A sum of squares for a Heisenberg magnet on a graph of nine sites and twelve bonds

Site i has spin sᵢ and spin vector Sᵢ (ħ = 1). Enclose the lowest eigenvalue E₀ of
  H = 5S₁·S₂ + 4S₂·S₃ + 4S₂·S₄ + 4S₂·S₅ + S₃·S₆ + S₃·S₇ + 4S₄·S₅ + 4S₄·S₆ + 5S₄·S₈ + 4S₅·S₇ + 5S₅·S₉ + S₆·S₇, with all spins 1/2

Bounds are rounded outwards (lower ones down, upper ones up). Percentages come from the rounded numbers as printed.

The aim is to write the energy as a constant plus squares A†A, whose means cannot be negative. Write [i j] for 4Sᵢ·Sⱼ. For spins ½, [i j]² = 3 − 2[i j] and [i j][j k] + [j k][i j] = 2[i k]. H is unchanged by the site permutations (1 8 9)(2 4 5)(3 6 7) and (1 8)(2 4)(3 6). Average the ground state over the group that these generate, and write ≃ between operators that then have equal means. Let K = 4H ≃ 15[1 2] + 12[2 3] + 12[2 4] + 3[3 6], and take
  A₁ = 10 − 2[2 7] − [2 8] − [2 9] + 3[3 6] + [3 7] + [4 8] + [6 7]
    A₁² = 154 − 48[2 7] − 22[2 8] − 22[2 9] + 44[3 6] + 24[3 7] + 18[4 8] + 24[6 7] + 4[7 8] + 4[7 9] − 12[2 7][3 6] − 4[2 3] − 4[2 7][4 8] − 4[2 6] + 2[8 9] − 6[2 8][3 6] − 2[2 8][3 7] − 2[2 4] − 2[2 8][6 7] − 6[2 9][3 6] − 2[2 9][3 7] − 2[2 9][4 8] − 2[2 9][6 7] + 6[3 6][4 8] + 2[3 7][4 8] + 2[4 8][6 7] ≃ 154 − 52[2 6] − 44[1 4] + 92[3 6] + 18[1 2] + 4[1 6] + 4[1 3] − 12[2 6][3 7] − 4[2 3] − 4[1 2][4 7] + 2[1 8] − 8[1 4][3 6] − 8[1 4][6 7] − 2[2 4] − 4[1 4][3 7] − 2[1 2][4 9] + 8[1 2][3 6] + 2[1 2][6 7]
  A₂ = 12 + [2 5] + [4 5] + 2[5 7] + 3[5 9]
    A₂² = 189 + 22[2 5] + 22[4 5] + 40[5 7] + 54[5 9] + 2[2 4] + 4[2 7] + 6[2 9] + 4[4 7] + 6[4 9] + 12[7 9] ≃ 189 + 46[2 4] + 40[2 3] + 54[1 2] + 8[2 6] + 12[1 4] + 12[1 3]
  A₃ = [1 2] − 3[2 7] − 2[2 8] − 2[3 6] − 2[3 7] − [6 7]
    A₃² = 69 − 2[1 2] − 6[1 7] − 4[1 8] − 4[1 2][3 6] − 4[1 2][3 7] − 2[1 2][6 7] − 18[2 7] + 12[7 8] + 12[2 7][3 6] + 12[2 3] + 6[2 6] − 8[2 8] + 8[2 8][3 6] + 8[2 8][3 7] + 4[2 8][6 7] − 4[3 6] + 6[6 7] − 4[3 7] ≃ 69 − 2[1 2] + 6[1 6] − 4[1 8] − 8[1 2][3 6] − 2[1 2][6 7] − 12[2 6] + 12[2 6][3 7] + 12[2 3] − 8[1 4] + 8[1 4][3 6] + 8[1 4][6 7] + 4[1 4][3 7] − 2[3 6]
Let W = A₁² + 8A₂² + A₃², and compare it with the energy term by term:
operator | coefficient in W | in 30K
[1 2] | 18 + 8·54 − 2 = 448 | 450
[2 3] | −4 + 8·40 + 12 = 328 | 360
[2 4] | −2 + 8·46 = 366 | 360
[3 6] | 92 − 2 = 90 | 90
[2 6] | −52 + 8·8 − 12 = 0 | 0
[1 4] | −44 + 8·12 − 8 = 44 | 0
[1 6] | 4 + 6 = 10 | 0
[1 3] | 4 + 8·12 = 100 | 0
[2 6][3 7] | −12 + 12 = 0 | 0
[1 2][4 7] | −4 | 0
[1 8] | 2 − 4 = −2 | 0
[1 4][3 6] | −8 + 8 = 0 | 0
[1 4][6 7] | −8 + 8 = 0 | 0
[1 4][3 7] | −4 + 4 = 0 | 0
[1 2][4 9] | −2 | 0
[1 2][3 6] | 8 − 8 = 0 | 0
[1 2][6 7] | 2 − 2 = 0 | 0
1 | 154 + 8·189 + 69 = 1735 | 0
So 30K ≃ W − 1735 + 2[1 2] + 32[2 3] − 6[2 4] − 44[1 4] − 10[1 6] − 100[1 3] + 4[1 2][4 7] + 2[1 8] + 2[1 2][4 9]. As ⟨W⟩ ≥ 0 and each bracket is −3 or 1, 4E₀ ≥ (−1735 − 6 − 96 − 6 − 44 − 10 − 100 − 12 − 6 − 6)/30 = −2021/30 ≥ −67.3667.

For an upper bound, take the state with
  S₂ + S₆ + S₈ (spin 3/2) and S₁ + S₃ + S₄ (spin 3/2) coupled to spin 0, with scalar product −15/4
  S₇ + S₉ (spin 1) and S₅ coupled to spin 1/2 up, with scalar product −1 and ⟨S₅ᶻ⟩ = −1/6, ⟨S₇ᶻ⟩ = ⟨S₉ᶻ⟩ = 1/3
In a group of sites at its largest spin p, Sᵢ acts as sᵢ/p times the group's spin, and an inner bond gives sᵢsⱼ. The moments follow from a rule: if spins p and q are coupled to total spin S with Sᶻ = S, the first has the mean z component [S(S+1) + p(p+1) − q(q+1)]/(2S + 2). A bond between separate factors of the state gives ⟨Sᵢᶻ⟩⟨Sⱼᶻ⟩. This gives ⟨H⟩ = 5·(−5/12) + 4·(−5/12) + 4·(−5/12) − 5/12 + 4·(−5/12) + 5·(−5/12) + 4·(−1/2) + 5·(−1/2) = −169/12 ≤ −14.0833.

Hence −16.8417 ≤ E₀ ≤ −14.0833, a gap of 20% of the trial energy's depth below the spectrum's mean (at 0). Numerically (uncertified) E₀ ≈ −15.0970, so the lower bound has 63% of the slack.